Slicing a planar region

(a) A particle is confined by hard walls to |x| < 1 and |y| < w/2, where w = 1/2 − x⁴/2. Enclose the lowest eigenvalue E₀ of −∇².
(b) As in (a), with w = 1 − x⁴.

Bounds are rounded outwards (lower ones down, upper ones up), and the constants 5.78 and 49/5 are rounded down. Gaps and percentages come from the rounded numbers as printed.

(a) As
  1/2 − w = x⁴/2 ≥ 0
the region fits in a rectangle, and E₀ ≥ π²(1/4 + 4) = 17π²/4 > 41.94. The region's area is 1 − 1/5 = 4/5, so by Faber–Krahn, with the unit disc's level above 5.78, E₀ ≥ 5.78π/(4/5) = 289π/40 > 22.69.

Each vertical slice costs at least π²/w², and π² > 49/5. So for any f(x) > 0, E₀ ≥ inf U with U = 49/(5w²) − f″/f.

f = (1 − x²)e^(−x²) has −f″/f = −2(2 − 7x² + 2x⁴)/((1 + x)(x − 1)), and
  (1 − x)²(1 + x)²(1 + x²)²(U − 128/3) = 8/15 − 10x² + 214x⁴/3 + 14x⁶ − 98x⁸/3 − 4x¹⁰ = (375/8)(x² − 8/75)² + x⁴(1 − x²)(68/3 + 110x²/3 + 4x⁴) + 43x⁴/24 ≥ 0
so E₀ ≥ 128/3 > 42.66.

f = (1 − x²)² has −f″/f = −4(3x² − 1)/((1 + x)²(x − 1)²), and
  (1 − x)²(1 + x)²(1 + x²)²(U − 345/8) = 3/40 − 4x² + 265x⁴/4 − 12x⁶ − 345x⁸/8 = (x² − 1/30)²[(1 − x²)(58 + 345x²/8) + 1169/160] + 39/16000 + 1333x²/3600 ≥ 0
so E₀ ≥ 345/8 > 43.12.

The state g(x)√(2/w) cos(πy/w) has the energy ∫[g′² + π²g²/w² + (π²/12 + 1/4)g²w′²/w²] and the squared norm ∫g², if g(±1) = 0. For g = 2(1 − x²)²w = 1 − 2x² + 2x⁶ − x⁸,
  ∫g′² = 32/3 − 192/7 + 128/9 + 288/11 − 384/13 + 128/15 = 118784/45045
  ∫g²/w² = 8 − 32/3 + 48/5 − 32/7 + 8/9 = 1024/315
  ∫g²w′²/w² = 32/7 − 128/9 + 192/11 − 128/13 + 32/15 = 4096/45045
  ∫g² = 2 − 8/3 + 8/5 + 8/7 − 20/9 + 8/11 + 8/13 − 8/15 + 2/17 = 598016/765765
so E₀ ≤ [118784/45045 + 1024/45045 + π²(1024/315 + 1024/135135)]/(598016/765765) < 44.59.

So 43.12 ≤ E₀ ≤ 44.59, a gap of 3.3% of E₀ itself. Numerically (uncertified) E₀ ≈ 44.508. On the same scale the lower bounds 41.94, 22.69, 42.66 and 43.12 miss it by 5.8%, 49%, 4.2% and 3.1%, and the upper by 0.18%.

(b) As
  1 − w = x⁴ ≥ 0
the region fits in a rectangle, and E₀ ≥ π²(1/4 + 1) = 5π²/4 > 12.33. The region's area is 2 − 2/5 = 8/5, so by Faber–Krahn, with the unit disc's level above 5.78, E₀ ≥ 5.78π/(8/5) = 289π/80 > 11.34.

f = (1 − x²)^(4/3) has −f″/f = −8(5x² − 3)/(9(1 + x)²(x − 1)²), and
  (1 − x)²(1 + x)²(1 + x²)²(U − 187/15) = 8x²/9 + 842x⁴/45 − 40x⁶/9 − 187x⁸/15 = x⁴(1 − x²)(761/45 + 187x²/15) + 9x⁴/5 + 8x²/9 ≥ 0
so E₀ ≥ 187/15 > 12.46.

f = (1 − x²)e^(−x²/2) has −f″/f = −(3 − 6x² + x⁴)/((1 + x)(x − 1)), and
  (1 − x)²(1 + x)²(1 + x²)²(U − 63/5) = 1/5 − 3x² + 86x⁴/5 + 4x⁶ − 38x⁸/5 − x¹⁰ = (45/4)(x² − 2/15)² + x⁴(1 − x²)(23/5 + 43x²/5 + x⁴) + 27x⁴/20 ≥ 0
so E₀ ≥ 63/5 = 12.6.

For g = (1 − x²)²w = 1 − 2x² + 2x⁶ − x⁸,
  ∫g′² = 32/3 − 192/7 + 128/9 + 288/11 − 384/13 + 128/15 = 118784/45045
  ∫g²/w² = 2 − 8/3 + 12/5 − 8/7 + 2/9 = 256/315
  ∫g²w′²/w² = 32/7 − 128/9 + 192/11 − 128/13 + 32/15 = 4096/45045
  ∫g² = 2 − 8/3 + 8/5 + 8/7 − 20/9 + 8/11 + 8/13 − 8/15 + 2/17 = 598016/765765
so E₀ ≤ [118784/45045 + 1024/45045 + π²(256/315 + 1024/135135)]/(598016/765765) < 13.78.

So 12.60 ≤ E₀ ≤ 13.78, a gap of 8.7% of E₀ itself. Numerically (uncertified) E₀ ≈ 13.634. On the same scale the lower bounds 12.33, 11.34, 12.46 and 12.60 miss it by 9.6%, 17%, 8.6% and 7.6%, and the upper by 1.1%.